A one-dimensional cluster A₄B₂ with contact forces

The real line holds four bosons A of mass 9 and two bosons B of mass 1. H = Σpᵢ²/2mᵢ + Σgᵢⱼδ(xᵢ − xⱼ) over 15 pairs (ħ = 1), where g(AA) = −1, g(AB) = −2 and g(BB) = −2. Is A₄B₂ stable, and where is the bottom E of its spectrum?

Decimal bounds, including those on the margin of stability, are rounded outwards (lower ones down, upper ones up). Percentages come from the printed bounds.

A pair of reduced mass μ has the cusp exp(−κ|x|), with κ = −μg: κ(AA) = 1 × 9/2 = 9/2, κ(AB) = 2 × 9/10 = 9/5 and κ(BB) = 2 × 1/2 = 1. So A₂ is bound at −½ × 9/2 × 1 = −9/4, AB is bound at −½ × 9/5 × 2 = −9/5 and B₂ is bound at −½ × 1 × 2 = −1.

Hall–Post: the internal kinetic energy is the sum of the pairs' relative ones with weights (mᵢ + mⱼ)/38, and each weight divides that pair's energy. That gives E ≥ −6 × (9/4)/(9/19) − 8 × (9/5)/(5/19) − 1/(1/19) = −5111/50 = −102.2200.

Barta: E is at least the least Hψ/ψ of any positive ψ. The product ψ of the 15 cusps cancels every δ, and decays in each gap at the rate a = Σκ of the pairs spanning it. With vᵢ = −∂ᵢ ln ψ/mᵢ, the nine orderings up to reflection have
ordering | a | v | Hψ/ψ = −Σ½mv² | probability, rounded to sum to 1
AAAABB | 171/10, 126/5, 243/10, 72/5, 41/5 | −19/10, −9/10, 1/10, 11/10, 31/5, 41/5 | −3911/50 | 0.2150
AAABAB | 171/10, 126/5, 243/10, 217/10, 41/5 | −19/10, −9/10, 1/10, 13/5, 3/2, 41/5 | −3353/50 | 0.1427
AAABBA | 171/10, 126/5, 243/10, 217/10, 171/10 | −19/10, −9/10, 1/10, 13/5, 23/5, 19/10 | −2507/50 | 0.0684
AABAAB | 171/10, 126/5, 131/5, 217/10, 41/5 | −19/10, −9/10, −1, 1/2, 3/2, 41/5 | −3263/50 | 0.1323
AABABA | 171/10, 126/5, 131/5, 217/10, 171/10 | −19/10, −9/10, −1, 1/2, 23/5, 19/10 | −2417/50 | 0.0635
AABBAA | 171/10, 126/5, 131/5, 126/5, 171/10 | −19/10, −9/10, −1, 1, 9/10, 19/10 | −2039/50 | 0.0273
ABAAAB | 171/10, 217/10, 131/5, 217/10, 41/5 | −19/10, −23/5, −1/2, 1/2, 3/2, 41/5 | −3641/50 | 0.1537
ABAABA | 171/10, 217/10, 131/5, 217/10, 171/10 | −19/10, −23/5, −1/2, 1/2, 23/5, 19/10 | −559/10 | 0.0369
BAAAAB | 41/5, 217/10, 131/5, 217/10, 41/5 | −41/5, −3/2, −1/2, 1/2, 3/2, 41/5 | −4487/50 | 0.1602
The least value, in BAAAAB, proves E ≥ −4487/50 = −89.7400. The probabilities go as 1/Πa, halved for AABBAA, ABAABA and BAAAAB with no separate mirror image, and averaging with their unrounded values gives E ≤ −70.2658.

The v need not be a gradient. Squaring ∂ᵢ + mᵢvᵢ proves E ≥ −max Σ½mv² whenever the separation speeds of two neighbours, before and after their exchange, add up to at least −2g: 2 for AA, 4 for AB and 4 for BB. The optimum rounds to this, with v reversed and negated in mirror images.
ordering | v | Σ½mv²
AAAABB | −1.88, −0.88, 0.12, 1.12, 5.77, 7.77 | 71.9321
AAABAB | −2.02, −1.02, −0.02, 2.58, 1.93, 7.59 | 71.9397
AAABBA | −2.15, −1.15, −0.15, 2.36, 4.36, 2.7 | 71.94835
AABAAB | −2.15, −1.15, −0.62, 0.78, 1.78, 7.45 | 71.69155
AABABA | −2.3, −1.3, −0.84, 0.65, 4.23, 2.56 | 72.1017
AABBAA | −2.42, −1.42, −1, 1, 1.42, 2.42 | 71.8552
ABAAAB | −2.3, −3.83, −0.36, 0.64, 1.64, 7.25 | 71.9503
ABAABA | −2.43, −4.04, −0.5, 0.5, 4.04, 2.43 | 71.7157
BAAAAB | −7.03, −1.5, −0.5, 0.5, 1.5, 7.03 | 71.9209
In AAAABB, for instance, AA has 2 × 1 = 2, AB has 4.65 − 0.65 = 4 with AAABAB and BB has 2 × 2 = 4. Hence E ≥ −72.1017.

For an upper bound, let the rate in a gap depend freely on the two groups that it separates: a = 18.8 for A–A₃B₂, 7.4 for B–A₄B, 27.2 for A₂–A₂B₂, 22.8 for AB–A₃B, 13.4 for B₂–A₄, 25.4 for A₃–AB₂ and 27.9 for A₂B–A₂B.
ordering | probability | v | Σ½mv² | contacts Σga
AAAABB | 0.2365 | −94/45, −14/15, 0.2, 4/3, 6, 7.4 | 77.12 | −18.8 − 27.2 − 25.4 − 26.8 − 14.8 = −113
AAABAB | 0.1390 | −94/45, −14/15, 0.2, 2.6, 77/45, 7.4 | 67.67 | −18.8 − 27.2 − 50.8 − 45.6 − 14.8 = −157.2
AAABBA | 0.0547 | −94/45, −14/15, 0.2, 2.6, 4, 94/45 | 54.75 | −18.8 − 27.2 − 50.8 − 45.6 − 37.6 = −180
AABAAB | 0.1266 | −94/45, −14/15, −0.7, 17/30, 77/45, 7.4 | 65.80 | −18.8 − 54.4 − 55.8 − 22.8 − 14.8 = −166.6
AABABA | 0.0498 | −94/45, −14/15, −0.7, 17/30, 4, 94/45 | 52.88 | −18.8 − 54.4 − 55.8 − 45.6 − 37.6 = −212.2
AABBAA | 0.0209 | −94/45, −14/15, −0.7, 0.7, 14/15, 94/45 | 47.60 | −18.8 − 54.4 − 55.8 − 54.4 − 18.8 = −202.2
ABAAAB | 0.1510 | −94/45, −4, −17/30, 17/30, 77/45, 7.4 | 71.08 | −37.6 − 45.6 − 27.9 − 22.8 − 14.8 = −148.7
ABAABA | 0.0297 | −94/45, −4, −17/30, 17/30, 4, 94/45 | 58.16 | −37.6 − 45.6 − 27.9 − 45.6 − 37.6 = −194.3
BAAAAB | 0.1918 | −7.4, −77/45, −17/30, 17/30, 77/45, 7.4 | 84.00 | −14.8 − 22.8 − 27.9 − 22.8 − 14.8 = −103.1
The unrounded entries give E ≤ −71.1355, and sums of 3, 8 and 24 such functions, which lack in–out correlation between identical particles, give −71.1729, −71.2452 and −71.2851 (0.80 s).

Against E ≤ −71.2851, relative gaps are 43% for Hall–Post, 26% for Barta and 0.87% for the unrounded v, whose bound is −71.9046 (60 ms). Uncertified, the optimum's multipliers (and the trial state) give probability 0.250 (0.237) to AAAABB, 0.220 (0.198) to BAAAAB and 0.149 (0.153) to ABAAAB, the trial state's three likeliest orderings, while ⟨δ⟩ is 9.01 (9.18) for AA, 5.14 (5.01) for AB and 3.72 (3.62) for BB.

The same bound on the fragments gives thresholds of at least −43.5657 for B + A₄B, at least −39.4610 for A + A₃B₂, −47/2 for B₂ + A₄, at least −23.1801 for AB + A₃B, at least −20.5419 for A₂ + A₂B₂, at least −16.4074 for A₂B + A₂B and at least −15.1753 for A₃ + AB₂. So A₄B₂ is stable, by at least 27.7194, or about 39% of |E|.